The Jordan–Wigner solution of a cluster–Ising model in a field on a square

Each site has a spin ½ with Pauli matrices X, Y, Z, and a string is a product of these. Enclose the lowest eigenvalue E₀ of
  (a) H = −X₁Z₂X₃ − X₂Z₃X₄ − X₁X₃Z₄ − Z₁X₂X₄ − 3X₁X₂ − 3X₂X₃ − 3X₃X₄ − 3X₁X₄ − 2Z₁ − 2Z₂ − 2Z₃ − 2Z₄
  (b) H = −X₁Z₂X₃ − X₂Z₃X₄ − X₁X₃Z₄ − Z₁X₂X₄ − X₁X₂ − X₂X₃ − X₃X₄ − X₁X₄ − 2Z₁ − 2Z₂ − 2Z₃ − 2Z₄

Bounds, including intermediate ones, are rounded outwards (lower ones down, upper ones up). Percentages come from the rounded numbers as printed.

(a) Let aⱼ = Z₁⋯Zⱼ₋₁Xⱼ and bⱼ = Z₁⋯Zⱼ₋₁Yⱼ, which all anticommute and square to 1. The parity Π = Z₁Z₂Z₃Z₄ commutes with H. Then X₁Z₂X₃ = ia₃b₁, X₂Z₃X₄ = ia₄b₂, X₁X₃Z₄ = −ia₁b₃Π, Z₁X₂X₄ = −ia₂b₄Π, X₁X₂ = ia₂b₁, X₂X₃ = ia₃b₂, X₃X₄ = ia₄b₃, X₁X₄ = −ia₁b₄Π, Z₁ = −ia₁b₁, Z₂ = −ia₂b₂, Z₃ = −ia₃b₃, Z₄ = −ia₄b₄. So H = Σ Mⱼₖ iaⱼbₖ in each sector. Rotating the a's and the b's separately makes M diagonal, so the levels are Σ ±ε over its singular values ε. The level −Σε has Π = sign det M, and each change of a sign flips Π.

For Π = 1, M = [[2, 0, 1, 3], [−3, 2, 0, 1], [−1, −3, 2, 0], [0, −1, −3, 2]] and MMᵀ = [[14, −3, 0, 3], [−3, 14, −3, 0], [0, −3, 14, −3], [3, 0, −3, 14]], with characteristic polynomial x⁴ − 56x³ + 1140x² − 9968x + 31684 = (x² − 28x + 178)². Its roots x = ε² give
  ε² = 14 − 3√2, so 3.123 < ε < 3.124, twice
  ε² = 14 + 3√2, so 4.271 < ε < 4.272, twice
As det M = 178, no mode need be excited. The lowest level is at least −3.124 − 3.124 − 4.272 − 4.272 = −14.792 and at most −14.788.

For Π = −1, M = [[2, 0, −1, −3], [−3, 2, 0, −1], [−1, −3, 2, 0], [0, −1, −3, 2]] and MMᵀ = [[14, −3, −4, −3], [−3, 14, −3, −4], [−4, −3, 14, −3], [−3, −4, −3, 14]], with characteristic polynomial x⁴ − 56x³ + 1108x² − 8784x + 20736 = (x − 18)²(x − 16)(x − 4). Its roots x = ε² give
  ε² = 18, so ε = 3√2, twice
  ε² = 16, so ε = 4
  ε² = 4, so ε = 2
As det M = −144, no mode need be excited. The lowest level is −2 − 4 − 3√2 − 3√2 = −6 − 6√2 ≈ −14.4853.

So −14.792 ≤ E₀ ≤ −14.788, and the ground state has Π = 1. The term-by-term bound, −24, is 62% deeper than this lower bound.

(b) For Π = 1, M = [[2, 0, 1, 1], [−1, 2, 0, 1], [−1, −1, 2, 0], [0, −1, −1, 2]] and MMᵀ = [[6, −1, 0, 1], [−1, 6, −1, 0], [0, −1, 6, −1], [1, 0, −1, 6]], with characteristic polynomial x⁴ − 24x³ + 212x² − 816x + 1156 = (x² − 12x + 34)². Its roots x = ε² give
  ε² = 6 − √2, so 2.141 < ε < 2.142, twice
  ε² = 6 + √2, so 2.722 < ε < 2.723, twice
As det M = 34, no mode need be excited. The lowest level is at least −2.142 − 2.142 − 2.723 − 2.723 = −9.73 and at most −9.726.

For Π = −1, M = [[2, 0, −1, −1], [−1, 2, 0, −1], [−1, −1, 2, 0], [0, −1, −1, 2]] and MMᵀ = [[6, −1, −4, −1], [−1, 6, −1, −4], [−4, −1, 6, −1], [−1, −4, −1, 6]], with characteristic polynomial x⁴ − 24x³ + 180x² − 400x = x(x − 10)²(x − 4). Its roots x = ε² give
  ε² = 10, so ε = √10, twice
  ε² = 4, so ε = 2
  ε² = 0, so ε = 0
As det M = 0, a zero mode fixes the parity at no cost. The lowest level is −2 − √10 − √10 = −2 − 2√10 ≈ −8.3246.

So −9.730 ≤ E₀ ≤ −9.726, and the ground state has Π = 1. The term-by-term bound, −16, is 64% deeper than this lower bound.